How low can the energy of XeF₄ go?

90 nonrelativistic electrons move in the continuum among 5 fixed point nuclei: one of charge 54 and four of charge 9. All Coulomb terms are included. E is the infimum of the ground-state energy, in hartrees, over all positions of the nuclei. Bound it by hand.

Final and intermediate bounds are rounded outwards (lower ones down, upper ones up) unless marked ≈, with the constant K rounded down. Gaps come from the printed bounds.

1. The united atom. Drop every repulsion, and give a nucleus of charge Z the share Z/90 of the kinetic energy. The Hamiltonian becomes an average of bare atoms of charge 90, whose shells fill as 2, 8, 18, 32, 30:
E ≥ −4050·(2 + 8/4 + 18/9 + 32/16 + 30/25) = −37260.

2. The nearest nucleus. The potential is linear in each nuclear charge, so at worst each is 0 or 54. By Baxter's inequality the whole potential energy is at least −Σ 109/dᵢ, where dᵢ is electron i's distance from the nearest nucleus. The kinetic energy at density ρ is at least K∫ρ^(5/3) (Lieb–Thirring), with K = 2.23 (Frank, Hundertmark, Jex and Nam), and Kρ^(5/3) − Wρ ≥ −cW₊^(5/2) with c = 0.4(0.6/K)^(3/2). Here c ≤ 0.0559. For W = 109/d − 109/0.13, ∫W₊^(5/2) ≤ 5·(5π²/4)·109^(5/2)·√0.13 ≤ 2759000, so
E ≥ −0.0559·2759000 − 90·109/0.13 ≥ −229690.

3. Teller's theorem. By Lieb and Oxford, Σ 1/rᵢⱼ averages at least the Hartree energy D less 1.68∫ρ^(4/3). Since 1.68ρ^(4/3) ≤ 0.1ρ^(5/3) + 0.84²ρ/0.1, that costs 0.84²·90/0.1 ≤ 635.1 and leaves K = 2.13, with c ≤ 0.0599. What remains is a Thomas–Fermi functional, in which atoms never bind, so each nucleus can be treated alone. The tangent to D at a cloud that screens Z/r to W = Z/(r(1 + ar)²) costs 0.4Z²a, and ∫W^(5/2) = (35π²/32)Z^(5/2)/√a.
Xe, with a = 3.3: 0.4·54²·3.3 + 0.0599·(35π²/32)·54^(5/2)/√3.3 ≤ 11480
F, with a = 1.8: 0.4·9²·1.8 + 0.0599·(35π²/32)·9^(5/2)/√1.8 ≤ 175.5
So E ≥ −11480 − 4·175.5 − 635.1 ≥ −12820.

4. Separate atoms as the trial state. For this bound, take the fillings 1s² 2p⁶ 2s² 3d¹⁰ 3s² 3p⁶ 4f¹⁴ 4s² 4p⁶ 4d⁴ and 1s² 2p⁶ 2s¹, which needn't be the atom's own. Average over determinants and drop exchange. By Newton's theorem each pair repels by at most ⟨1/r⟩ of its later member, so each subshell sees a point charge Z* and can be hydrogenic. Within a nodeless one there is a further factor 1 − C(4n, 2n)/16ⁿ, at most 5/8 for 1s, 0.73 for 2p, 0.78 for 3d and 0.81 for 4f. Some combination of hydrogenic 3d and 4d is orthogonal to the 3d already chosen, and serves as 4d with energy at most −Z*²/32; likewise for 2s, 3s, 3p, 4s and 4p.
Xe 1s²: Z* = 54 − 5/16 = 53.6875, energy −2·53.6875²/2 ≤ −2882
Xe 2p⁶: Z* = 54 − 2 − 2.5·0.73 = 50.175, energy −6·50.175²/8 ≤ −1888
Xe 2s²: Z* = 54 − 8 − 0.5 = 45.5, energy −2·45.5²/8 ≤ −517
Xe 3d¹⁰: Z* = 54 − 10 − 4.5·0.78 = 40.49, energy −10·40.49²/18 ≤ −910
Xe 3s²: Z* = 54 − 20 − 0.5 = 33.5, energy −2·33.5²/18 ≤ −124
Xe 3p⁶: Z* = 54 − 22 − 2.5 = 29.5, energy −6·29.5²/18 ≤ −290
Xe 4f¹⁴: Z* = 54 − 28 − 6.5·0.81 = 20.735, energy −14·20.735²/32 ≤ −188
Xe 4s²: Z* = 54 − 42 − 0.5 = 11.5, energy −2·11.5²/32 ≤ −8.2
Xe 4p⁶: Z* = 54 − 44 − 2.5 = 7.5, energy −6·7.5²/32 ≤ −10
Xe 4d⁴: Z* = 54 − 50 − 1.5 = 2.5, energy −4·2.5²/32 ≤ −0.78
F 1s²: Z* = 9 − 5/16 = 8.6875, energy −2·8.6875²/2 ≤ −75.47
F 2p⁶: Z* = 9 − 2 − 2.5·0.73 = 5.175, energy −6·5.175²/8 ≤ −20.08
F 2s¹: Z* = 9 − 8 = 1, energy −1²/8 ≤ −0.12
Adding the atoms, E ≤ −6817.98 − 4·95.67 ≤ −7200.

Result: −12820 ≤ E ≤ −7200. Relative to the trial state's total binding, 7200, the gaps are 417.5% (united atom), 3090% (Baxter and Lieb–Thirring) and 78.1% (Teller). Step 1 isn't extensive: for 4 copies of XeF₄ the united atom gives −64800·(2 + 8/4 + 18/9 + 32/16 + 50/25 + 72/36 + 98/49 + 80/64) = −988200, below step 2's −918760.